The equation of state of the Hubbard model on the staggered dimer ladder

Spin-½ electrons move on an infinite one-dimensional lattice with sites A, B, C and D in each cell. Each cell's bonds, with the far end's cell offset in brackets, are of three types:
  α (strong legs): A–B, D–C(1), with t = 1
  β (weak legs): C–D, B–A(1), with t = 0.5
  γ (rungs): A–C, B–D, with t = 0.25
Each site has three bonds.

  H = −Σ_bonds t T_ij + Σ_sites U d_i,

with T_ij = Σ_σ (c†_iσ c_jσ + h.c.), n_i = n_i↑ + n_i↓ and d_i = n_i↑ n_i↓. Here U = 10. Let e(n) be the ground-state energy per site at n electrons per site. What do bounds on it prove about the chemical potential, the charge gap at n = 1/2 and phase separation?

Bounds are rounded outwards (lower ones down, upper ones up), the lines' intercepts down and trial values Φ up. Percentages come from the printed numbers.

Lower bounds come from Anderson's argument. In a symmetry-averaged state equivalent terms have equal means, so one cell of H − μ Σ n_i has the same mean as any cluster operator h with the same total coefficient for each type of term. That mean is at least the lowest level of h over all particle numbers. All sites are equivalent. The coefficients are optimized on the sites A0 B0 D0 A1, and then on A0 B0 C0 D0 A1 B1 C1 D1, there with T_ij and S_i·S_j allowed on further pairs (S_i the spin at i), in 8 s a point. Sites are named by position, so B1 is site B of cell 1. Upper bounds are from matrix-product states of bond dimension up to 56. The gap between the two is given relative to the energy that the upper bound gains over uncorrelated sites, filled at random so as to minimize just the on-site terms.

At n = 1/2, with sites numbered from 1 as listed, the coefficients on four sites, at μ = −0.29, round to
  h = −2 T_12 − T_24 − 0.5 T_23 + 9.57 d_1 + 21.73 d_2 + 2.48 d_3 + 6.22 d_4 + 0.43 n_1 + 0.78 n_2 − 0.09 n_3 + 0.04 n_4.
With 0, 1, 2, … electrons the lowest levels are about 0.00, −1.76, −2.138, −2.01, −0.24, 2.27, 8.57, 19.43, 42.32. The proved minimum gives e ≥ [−2.1385 − 0.29 × 2]/4 ≥ −0.680.

The table's other lower bounds, including all those on 8 sites, come from separate certificates that are not shown. Unless stated otherwise, what follows uses the better lower bound in each row. Each certificate holds at every density, as a line of slope μ below e(n).
n | lower bound, 4 sites | lower bound, 8 sites | upper bound | uncorrelated sites | gap | the better bound's line
1/8 | −0.219 | −0.219 | −0.207 | 0 | 5.8% | −0.001 − 1.75n
1/4 | −0.438 | −0.406 | −0.373 | 0 | 8.8% | −0.051 − 1.422n
1/2 | −0.680 | −0.598 | −0.558 | 0 | 7.2% | −0.463 − 0.271n
5/8 | −0.674 | −0.579 | −0.532 | 0 | 8.8% | −0.788 + 0.334n
3/4 | −0.589 | −0.513 | −0.461 | 0 | 11% | −1.134 + 0.827n
1 | −0.225 | −0.214 | −0.209 | 0 | 2.4% | −5.216 + 5.002n
5/4 | 1.911 | 1.987 | 2.039 | 2.500 | 11% | −9.425 + 9.129n
Exactly, e(0) = 0 and e(2) = 10.

Since e is convex, its slopes on either side of n lie between those of any chords to a lower and a higher density. The best chords give:
  n = 1/8: μ ≥ (−0.219 − 0)/0.125 ≥ −1.76 and μ ≤ (−0.373 + 0.219)/0.125 ≤ −1.23
  n = 1/4: μ ≥ (−0.406 + 0.207)/0.125 ≥ −1.60 and μ ≤ (−0.558 + 0.406)/0.25 ≤ −0.60
  n = 1/2: μ ≥ (−0.598 + 0.373)/0.25 ≥ −0.90 and μ ≤ (−0.532 + 0.598)/0.125 ≤ 0.53
  n = 5/8: μ ≥ (−0.579 + 0.558)/0.125 ≥ −0.17 and μ ≤ (−0.461 + 0.579)/0.125 ≤ 0.95
  n = 3/4: μ ≥ (−0.513 + 0.558)/0.25 ≥ 0.18 and μ ≤ (−0.209 + 0.513)/0.25 ≤ 1.22
  n = 1: μ ≥ (−0.214 + 0.461)/0.25 ≥ 0.98 and μ ≤ (2.039 + 0.214)/0.25 ≤ 9.02
  n = 5/4: μ ≥ (1.987 + 0.209)/0.25 ≥ 8.78 and μ ≤ (10 − 1.987)/0.75 ≤ 10.69
The charge gap at n = 1/2, the jump of the slope, is at most 0.53 + 0.90 = 1.43. Chords cannot show that it is positive.

If two densities coexist, e is linear between them. That rules out these pairs, and any that enclose them:
  0 and 1/4: mixed with weights 1/2 and 1/2, they have energy at least −0.203, but e(1/8) ≤ −0.207;
  1/8 and 1/2: mixed with weights 2/3 and 1/3, they have energy at least −0.346, but e(1/4) ≤ −0.373;
  1/4 and 5/8: mixed with weights 1/3 and 2/3, they have energy at least −0.522, but e(1/2) ≤ −0.558;
  5/8 and 1: mixed with weights 2/3 and 1/3, they have energy at least −0.458, but e(3/4) ≤ −0.461;
  3/4 and 5/4: mixed with weights 1/2 and 1/2, they have energy at least 0.737, but e(1) ≤ −0.209;
  1 and 2: mixed with weights 3/4 and 1/4, they have energy at least 2.339, but e(5/4) ≤ 2.039.

At a given μ the density minimizes e − μn. A line a + sn and a trial value Φ of e − μn then require a + (s − μ)n ≤ Φ.
  At μ = 0.5 the state with n = 5/8 reaches −0.844, so n ≥ (−0.844 + 0.463)/(−0.271 − 0.5) ≥ 0.49 and n ≤ (−0.844 + 1.134)/(0.827 − 0.5) ≤ 0.89.
  At μ = 2.5 the state with n = 1 reaches −2.709, so n ≥ (−2.709 + 1.134)/(0.827 − 2.5) ≥ 0.94 and n ≤ (−2.709 + 5.216)/(5.002 − 2.5) ≤ 1.01.
  At μ = 5 the state with n = 1 reaches −5.209, so n ≥ (−5.209 + 1.134)/(0.827 − 5) ≥ 0.97 and n ≤ (−5.209 + 9.425)/(9.129 − 5) ≤ 1.03.
  At μ = 7 the state with n = 1 reaches −7.209, so n ≥ (−7.209 + 5.216)/(5.002 − 7) ≥ 0.99 and n ≤ (−7.209 + 9.425)/(9.129 − 7) ≤ 1.05.